A pentomino in the magnetic field B = 3

· ■ ■
■ ■ ·
■ · ·

These unit squares have the origin at the picture's lower left corner. Bound the lowest eigenvalue λ₁ of the continuum (−i∇ − A)², with curl A = B and hard walls.

Bounds, including that on |A|, are rounded outwards (lower ones down, upper ones up). Percentages come from the printed bounds.

The flux is 3×5/2π = 2.39 quanta. Take A = B(0.2x − 0.5y + 0.6, 0.5x − 0.2y − 0.3).

hull corner | A/B | squared
(3, 2) | (0.2, 0.8) | 0.68
(3, 3) | (−0.3, 0.6) | 0.45
(1, 3) | (−0.7, −0.4) | 0.65
(0, 2) | (−0.4, −0.7) | 0.65
(0, 0) | (0.6, −0.3) | 0.45
(1, 0) | (0.8, 0.2) | 0.68

So |A| ≤ 0.825B, and by the triangle inequality no √λₙ moves faster than 0.825 per unit of B. If the bound so carried for level n exceeds Ritz value n − 1, Lehmann–Goerisch restores tight lower bounds below n. Each step thus spends at least one level. At B = 0, where Lehmann–Goerisch starts the chain from Liu's bound on a higher level, 8.2226 ≤ λ₁ ≤ 8.2240. Each row carries one bound to the next field, checks it against the Ritz value below it, and encloses λ₁ there.

at the old B | new B | carried bound | Ritz | λ₁
λ₁₆ ≥ 54.35 | 0.38 | (√54.35 − 0.3135)² ≥ 49.82 | λ₁₅ ≤ 49.42 | 8.227 to 8.230
λ₁₄ ≥ 49.06 | 0.56 | (√49.06 − 0.1485)² ≥ 47.00 | λ₁₃ ≤ 46.61 | 8.234 to 8.237
λ₁₂ ≥ 46.19 | 0.8 | (√46.19 − 0.198)² ≥ 43.53 | λ₁₁ ≤ 43.34 | 8.246 to 8.249
λ₁₁ ≥ 42.95 | 1.14 | (√42.95 − 0.2805)² ≥ 39.35 | λ₁₀ ≤ 38.71 | 8.272 to 8.275
λ₁₀ ≥ 38.41 | 1.6 | (√38.41 − 0.3795)² ≥ 33.85 | λ₉ ≤ 33.54 | 8.320 to 8.323
λ₉ ≥ 33.33 | 1.78 | (√33.33 − 0.1485)² ≥ 31.63 | λ₈ ≤ 31.37 | 8.344 to 8.346
λ₈ ≥ 31.12 | 1.98 | (√31.12 − 0.165)² ≥ 29.30 | λ₇ ≤ 29.05 | 8.372 to 8.375
λ₇ ≥ 28.83 | 2.16 | (√28.83 − 0.1485)² ≥ 27.25 | λ₆ ≤ 27.07 | 8.401 to 8.404
λ₆ ≥ 26.94 | 3 | (√26.94 − 0.693)² ≥ 20.22 | λ₅ ≤ 19.72 | 8.5667 to 8.5693

After 9 steps with 1311 quintic functions (5.1 s), 8.5667 ≤ λ₁ ≤ 8.5693, a width of 0.75% of the magnetic shift, which is about 8.5693 − 8.2226 = 0.3467. Also 10.65 ≤ λ₂ ≤ 10.66 and 13.84 ≤ λ₃ ≤ 13.85. The Landau bound λ₁ ≥ B reaches 35% of λ₁, and the diamagnetic bound, which is the field-free 8.2226, reaches 96%. Uncertified, the field-free state has the position covariance C ≈ [0.2277, 0.1624; 0.1624, 0.2277], so its shift B² det C/tr C ≈ 0.503 in the best linear gauge is 1.45 times the true one.